A conformal image of the disc, of degree 13 and with twofold symmetry

The region is the image of |z| < 1 under f = z + z³/3 + 3z⁵/20 + 3z⁷/28 + z⁹/18 + z¹¹/22 + z¹³/52. Bound the lowest eigenvalue λ of the continuum −∇² with a hard wall.

Bounds are rounded outwards (lower ones down, upper ones up). Gaps and percentages come from the printed bounds.

Here f′ = 1 + z² + 3z⁴/4 + 3z⁶/4 + z⁸/2 + z¹⁰/2 + z¹²/4. As (1 − z²)f′ = 1 − z⁴/4 − z⁸/4 − z¹²/4 − z¹⁴/4 has a positive real part, f is close-to-convex and so one-to-one (Kaplan). Pulled back to the disc, with z = r exp(iθ), the problem is −∇²ψ = λ|f′|²ψ. The area is π(1 + 1/3 + 9/80 + 9/112 + 1/36 + 1/44 + 1/208) ≤ 1.58151π, so with j = 2.4048255…, Faber–Krahn gives λ ≥ j²/1.58151 ≥ 3.656. The trial state 1 − r² gives λ ≤ 1/(1/6 + 1/60 + 3/1120 + 1/896 + 1/3960 + 1/6864 + 1/43680) ≤ 5.332. The torsion function solves −∇²w₁ = |f′|² term by term:

source | term of w₁ | ∫source×w₁/π
1 | (1 − r²)/4 | 0.154286
r⁴ | (1 − r⁶)/36 | 0.027658
9r⁸/16 | 9(1 − r¹⁰)/1600 | 0.006467
9r¹²/16 | 9(1 − r¹⁴)/3136 | 0.003550
r¹⁶/4 | (1 − r¹⁸)/1296 | 0.000998
r²⁰/4 | (1 − r²²)/1936 | 0.000689
r²⁴/16 | (1 − r²⁶)/10816 | 0.000126
2r² × cos 2θ | (r² − r⁴)/6 × cos 2θ | 0.020854
3r⁶/2 × cos 2θ | (r² − r⁸)/40 × cos 2θ | 0.006603
9r¹⁰/8 × cos 2θ | 9(r² − r¹²)/1120 × cos 2θ | 0.002744
3r¹⁴/4 × cos 2θ | (r² − r¹⁶)/336 × cos 2θ | 0.001165
r¹⁸/2 × cos 2θ | (r² − r²⁰)/792 × cos 2θ | 0.000539
r²²/4 × cos 2θ | (r² − r²⁴)/2288 × cos 2θ | 0.000198
3r⁴/2 × cos 4θ | 3(r⁴ − r⁶)/40 × cos 4θ | 0.003457
3r⁸/2 × cos 4θ | (r⁴ − r¹⁰)/56 × cos 4θ | 0.001927
3r¹²/4 × cos 4θ | (r⁴ − r¹⁴)/240 × cos 4θ | 0.000616
3r¹⁶/4 × cos 4θ | 3(r⁴ − r¹⁸)/1232 × cos 4θ | 0.000428
r²⁰/4 × cos 4θ | (r⁴ − r²²)/1872 × cos 4θ | 0.000105
3r⁶/2 × cos 6θ | 3(r⁶ − r⁸)/56 × cos 6θ | 0.001222
r¹⁰ × cos 6θ | (r⁶ − r¹²)/108 × cos 6θ | 0.000519
3r¹⁴/4 × cos 6θ | 3(r⁶ − r¹⁶)/880 × cos 6θ | 0.000270
3r¹⁸/8 × cos 6θ | 3(r⁶ − r²⁰)/2912 × cos 6θ | 0.000099
r⁸ × cos 8θ | (r⁸ − r¹⁰)/36 × cos 8θ | 0.000288
r¹² × cos 8θ | (r⁸ − r¹⁴)/132 × cos 8θ | 0.000199
3r¹⁶/8 × cos 8θ | 3(r⁸ − r¹⁸)/2080 × cos 8θ | 0.000055
r¹⁰ × cos 10θ | (r¹⁰ − r¹²)/44 × cos 10θ | 0.000117
r¹⁴/2 × cos 10θ | (r¹⁰ − r¹⁶)/312 × cos 10θ | 0.000043
r¹²/2 × cos 12θ | (r¹² − r¹⁴)/104 × cos 12θ | 0.000013

The last column adds up to m₁ ≤ 0.23524. The disc with the same torsional rigidity πm₁ has a lower level (Kohler-Jobin), so λ ≥ j²/√(8m₁) ≥ 4.2156. Iterate −∇²wₙ₊₁ = |f′|²wₙ exactly, with mₙ = ∫|f′|²wₙ/π and m₀ = area/π. Then wₙ has the energy m₂ₙ₋₁/m₂ₙ, an upper bound, and the variance m₂ₙ₋₂/m₂ₙ − (m₂ₙ₋₁/m₂ₙ)². From below, Payne–Rayner's (∫ψ)² ≥ (4π/λ)∫ψ² gives λ²ⁿ⁺¹ ≥ 4/m₂ₙ, and Temple can use λ₂ ≥ 7.31, twice Faber–Krahn's bound (Krahn–Szegő).

n | m₂ₙ₋₁ | m₂ₙ | variance | Payne–Rayner | Temple | upper | Temple's gap/upper | time so far
1 | 0.235236 | 0.0461694 | 8.295 | 4.4248 | 1.350 | 5.0951 | 74% | 8 ms
2 | 0.00937908 | 0.00192115 | 0.20 | 4.6099 | 4.800 | 4.883 | 1.7% | 60 ms
3 | 0.000394559 | 8.11109×10⁻⁵ | 0.0227 | 4.6819 | 4.8551 | 4.86444 | 0.19% | 0.2 s

The best mixtures of the first two, three and four iterates put λ in [4.819, 4.870], [4.8601, 4.8616] and [4.861517, 4.861524]. Against the last upper bound, Faber–Krahn is 25% too low, and Kohler-Jobin 13%.